An infinite GaS-type layer of BTe, with a cell of 6.4 bohr and model ions

The sheet has two axes of 6.4 bohr at 120°, and each cell holds B at ±(0, 0, 2.15) and Te at (1/3, 2/3, 4.1), (1/3, 2/3, −4.1), given as two fractions of those axes and a height z in bohr. The atoms are clamped model ions, with Z = 3, r_c = 0.9 for B, and Z = 6, r_c = 1 for Te. They repel as point charges, and attract an electron by −Z[erf(2r/r_c + 2) + erf(2r/r_c − 2)]/2r. Electrons, N = 18 per cell, move in all of three-dimensional space with kinetic energy p²/2 and repulsion 1/r (atomic units). Bound the ground-state energy per cell, e, in the limit of large periodic supercells.

Bounds are rounded outwards (lower ones down, upper ones up). Gaps and percentages come from the printed numbers.

From below. Replace the repulsion by erf(r/s)/r with s = 1.6, which is smaller and has a positive Fourier transform. Its energy then lies above its tangent at any reference charge (Onsager). Neutralize each ion by Gaussian clouds ∝ exp(−r²/w²), with the charges B 3 (w = 2); Te 6 (w = 2). The electrons become independent, and a cloud of charge q adds q erf(r/√(w² + s²))/r to its ion's potential, which makes it short-ranged:

r | 0.5 | 1 | 2 | 3 | 4
B | 0.68 | −0.61 | −0.40 | −0.098 | −0.020
Te | 1.7 | −0.49 | −0.80 | −0.20 | −0.041

The constants per cell are −N/(s√π) = −6.347 for the electrons' self-energy, −15.626 for the clouds', and 2.181 from the leftover repulsions Σqq′ erfc(d/√(w² + w′² + s²))/d between sites at distance d. They come from these pairs, at unrounded d:

pair | d | number per cell | energy
B–Te | 4.178 | 6 | 1.784
B–B | 4.300 | 1 | 0.128
B–B | 6.400 | 6 | 0.045
Te–Te | 6.400 | 6 | 0.181
B–Te | 7.261 | 6 | 0.023
others | – | – | 0.020

Neumann walls can only lower the levels, so cut space at a centred slab of thickness 19. Outside it the potential exceeds −0.0033, so nothing there lies below the Fermi level, −0.0865. Each screened ion's potential is negative from the walls on, so adding its mirror images lowers the potential inside and makes it periodic. Those bands are certified with 1767 cosine and plane waves, where a Schur complement for the others costs 0.0043, and on 121 k-points, where concavity in k costs 0.032. With both allowances they sum to at least −5.835, and the occupied ones, with all but the farthest waves' part of that complement, are:

band | parity | near k = 0 | sampled range | electrons | energy
1 | even in z | −0.654 | −0.654 to −0.531 | 2 | −1.172
2 | odd in z | −0.642 | −0.642 to −0.524 | 2 | −1.152
3 | even in z | −0.338 | −0.444 to −0.326 | 2 | −0.772
4 | odd in z | −0.263 | −0.424 to −0.255 | 2 | −0.710
5 | even in z | −0.136 | −0.321 to −0.136 | 2 | −0.522
6 | odd in z | −0.130 | −0.310 to −0.130 | 2 | −0.470
7 | even in z | −0.136 | −0.241 to −0.136 | 2 | −0.415
8 | odd in z | −0.130 | −0.209 to −0.130 | 2 | −0.358
9 | even in z | −0.098 | −0.153 to −0.086 | 2 | −0.231
The energies total −5.802. Concavity, the farthest waves and rounding take off another 0.033.

From above. Take Bloch orbitals that vanish on the walls (1682 waves, periodic parts frozen around each of 36 k-points). Confining the electric field to the slab can only raise its energy (Thomson), which bounds the electrostatics by an Ewald sum over mirror images, whose cores only repel. The freezing damps exchange at separation r by no more than a factor 1 − (r/18)², and what lies beyond is negative and dropped.

trial state | kinetic | ions and Hartree ≤ | exchange ≤ | e ≤ | time
unpolarized | 7.624 | −23.364 | −4.985 | −20.72 | 35 s

The lower bound depends on the clouds as follows, each with its own s. The sums list the three constants in the order above, and gaps are relative to the trial state's exchange energy.

clouds | s | constants + bands | e ≥ | gap to −20.72, over 4.985 | time
points (w = 0) | 2.4 | −4.231 − 21.157 + 0.388 − 3.844 | −28.85 | 163% | 4 s
B 3 (w = 2); Te 6 (w = 2) | 1.6 | −6.347 − 15.626 + 2.181 − 5.835 | −25.63 | 98% | 4 s

At fixed clouds, s trades two losses, measured here in the best trial state: the dropped repulsion erfc(r/s)/r, mirror images included, and the energy of the density's fluctuations about its mean.

s | dropped repulsion | fluctuations | constants + bands | e ≥
0.72 | 0.406 | 9.47 | −14.105 − 17.398 + 1.280 − 1.434 | −31.66
1.1 | 0.975 | 4.97 | −9.232 − 16.732 + 1.566 − 2.584 | −26.99
1.6 | 2.15 | 2.60 | −6.347 − 15.626 + 2.181 − 5.835 | −25.63
2 | 3.43 | 1.71 | −5.078 − 14.658 + 2.909 − 9.299 | −26.13
2.4 | 5.01 | 1.20 | −4.231 − 13.689 + 3.879 − 13.314 | −27.36

The walls can also be moved in. The spreads are the electrons' uncertified rms z.

slab | potential outside ≥ | e ≥ (Neumann) | spread | e ≤ (Dirichlet) | spread
15 | −0.12 | −25.77 | some at the floor | −20.53 | 3.78
17 | −0.022 | −25.65 | 3.87 | −20.69 | 3.83
19 | −0.0033 | −25.63 | 3.85 | −20.72 | 3.85

So −25.63 ≤ e ≤ −20.72, a gap of 0.273 per electron. Per cell it is 98% of the trial exchange energy and 24% of the upper bound's size. Narrowing the slab to 15 costs 0.14 below and 0.19 above, and there the proved floor outside, which is not sharp, limits the Fermi level. At s = 1.6 the two losses make up 43.8% and 53.0% of the gap, and the band sum's allowances 0.7%, which leaves 2.5% for the rest.